Certifying the spin gap of the cation of furfural in the Hubbard model

The neutral parent is C₅H₄O₂, with the SMILES O=Cc1ccco1. Its seven heavy atoms, numbered in that order, have one π orbital each, and the seven bonds are 1–2–…–7 and 3–7. The Hamiltonian is H = −t Σ hᵢⱼ + Σ εᵢnᵢ + U Σ nᵢ↑nᵢ↓, where hᵢⱼ = Σσ (c†ᵢσ cⱼσ + h.c.) hops along a bond. Here t = 1 and U = 2, so energies are in units of t. The site energy εᵢ is −1 on oxygen 1, −3 on oxygen 7, and 0 elsewhere.

For seven π electrons in this finite lattice model, E(S) is the lowest energy with total spin S. Which spin lies lowest, and by how much?

Bounds are rounded outwards (lower ones down, upper ones up, after a tiny safety margin that can shift even round values). Gaps and percentages come from the rounded numbers.

The Hückel levels are −3.6440, −1.8069, −1.3546, −0.7088, 0.4007, 1.3212 and 1.7924, so seven free electrons leave an open shell, with one in the orbital at −0.7088. Atom by atom, the frontier orbital is (0.46, −0.13, −0.55, −0.27, 0.36, 0.52, 0.01) at −0.7088.

S | multiplets | free electrons | E(S) ≤ (numerical eigenvector)
1/2 | 784 | −14.32 | −10.860
3/2 | 392 | −12.56 | −9.529
5/2 | 48 | −9.44 | −7.599
7/2 | 1 | −4.00 | −3.999

The trial states suggest Δ = E(3/2) − E(1/2) ≈ 1.331, but a positive lower bound on Δ needs a lower bound on E(3/2) above −10.860. We minimize ⟨H⟩ over moments for which ⟨A†B⟩ is a positive semidefinite matrix, and verify the dual solution in interval arithmetic. The sector enters as ⟨A†Z⟩ = 0 for Z = Σnᵢ − 7 and the total Sᶻ − S and S⁺, which annihilate a multiplet's top state. Rung 0 draws A and B from 1, cᵢσ, nᵢ, nᵢ↑nᵢ↓, cᵢ↑cᵢ↓ and the spins Sᵢ, and each later rung adds a family, all together with adjoints, spin-rotated images and i ↔ j.

rung | added | moments | seconds | E(1/2) ≥ | E(3/2) ≥ | Δ ≥ | Δ ≤
0 | – | 294 and 294 | 0.2 | −12.805 | −10.988 | −0.128 | 3.276
1 | nᵢ↓cᵢ↑ on the 7 atoms | 420 and 420 | 0.3 | −11.130 | −9.875 | 0.985 | 1.601
2 | Sᶻᵢcⱼ↑ + S⁻ᵢcⱼ↓ on the 7 bonds | 876 and 876 | 1.9 | −10.956 | −9.657 | 1.203 | 1.427
3 | Sᶻᵢcₖ↑ + S⁻ᵢcₖ↓ on the 8 pairs i, k two bonds apart | 1746 and 1746 | 8.7 | −10.915 | −9.631 | 1.229 | 1.386
4 | nᵢcⱼ↑ on the 7 bonds | 2614 and 2614 | 33 | −10.899 | −9.582 | 1.278 | 1.370
5 | c†ⱼ↓cᵢ↑cᵢ↓ on the 7 bonds | 3690 and 3690 | 72 | −10.879 | −9.560 | 1.300 | 1.350
6 | c†ᵢσ cⱼσ′ and cᵢσ cⱼσ′ on the 7 bonds | 4089 and 4089 | 88 | −10.879 | −9.556 | 1.304 | 1.350

Rung 1 is the first to prove Δ > 0, and the last bracket is 3.5% as wide as the expected gap. For the other spins, rung 0 without the condition on S⁺ gives E(S) ≥ −8.202 for all S ≥ 5/2. So the ground state is a doublet, and these bounds put every other spin at least 1.304 higher. Here the sectors are small enough for verified Cholesky factorizations of H − E. With the numerical eigenvectors they give −10.8603 ≤ E(1/2) ≤ −10.8602 and −9.5297 ≤ E(3/2) ≤ −9.5296, so 1.3305 ≤ Δ ≤ 1.3307. The differences of each rung's two lower bounds, 1.255, 1.299, 1.284, 1.317, 1.319 and 1.323 from rung 1 on, are only estimates. At rung 3, a rotation-invariant mixture with only ⟨S²⟩ ≥ 15/4 has 806 moments and gives E(3/2) ≥ −10.625, a loss of 0.994. Keeping Sᶻ = 3/2 but dropping the condition on S⁺ gives −9.632, a loss of 0.001.

Some uncertified moments at rung 6, beside the trial states', are:

moment | S = 1/2, optimum | S = 1/2, trial | S = 3/2, optimum | S = 3/2, trial
⟨Sᶻ₁⟩ | 0.171 | 0.173 | 0.388 | 0.390
⟨Sᶻ₂⟩ | −0.044 | −0.051 | 0.209 | 0.207
⟨Sᶻ₃⟩ | 0.151 | 0.158 | 0.130 | 0.126
⟨Sᶻ₄⟩ | 0.039 | 0.038 | 0.221 | 0.224
⟨Sᶻ₅⟩ | 0.027 | 0.025 | 0.246 | 0.251
⟨Sᶻ₆⟩ | 0.168 | 0.171 | 0.261 | 0.266
⟨Sᶻ₇⟩ | −0.012 | −0.015 | 0.045 | 0.037
⟨h₁₂⟩ | 1.485 | 1.498 | 0.654 | 0.653
⟨h₂₃⟩ | 0.945 | 0.934 | 1.126 | 1.151
⟨h₃₄⟩ | 0.962 | 0.958 | 0.929 | 0.934
⟨h₃₇⟩ | 0.790 | 0.788 | 0.626 | 0.602
⟨h₄₅⟩ | 1.366 | 1.381 | 0.858 | 0.852
⟨h₅₆⟩ | 1.097 | 1.100 | 0.771 | 0.763
⟨h₆₇⟩ | 0.922 | 0.921 | 0.880 | 0.892
electrons per orbital at −1.8069 | 1.906 | 1.909 | 1.740 | 1.769
electrons per orbital at −1.3546 | 1.915 | 1.927 | 1.170 | 1.148
electrons per orbital at −0.7088 | 1.024 | 1.017 | 1.042 | 1.034
electrons per orbital at 0.4007 | 0.091 | 0.083 | 0.954 | 0.977
electrons per orbital at 1.3212 | 0.046 | 0.044 | 0.066 | 0.041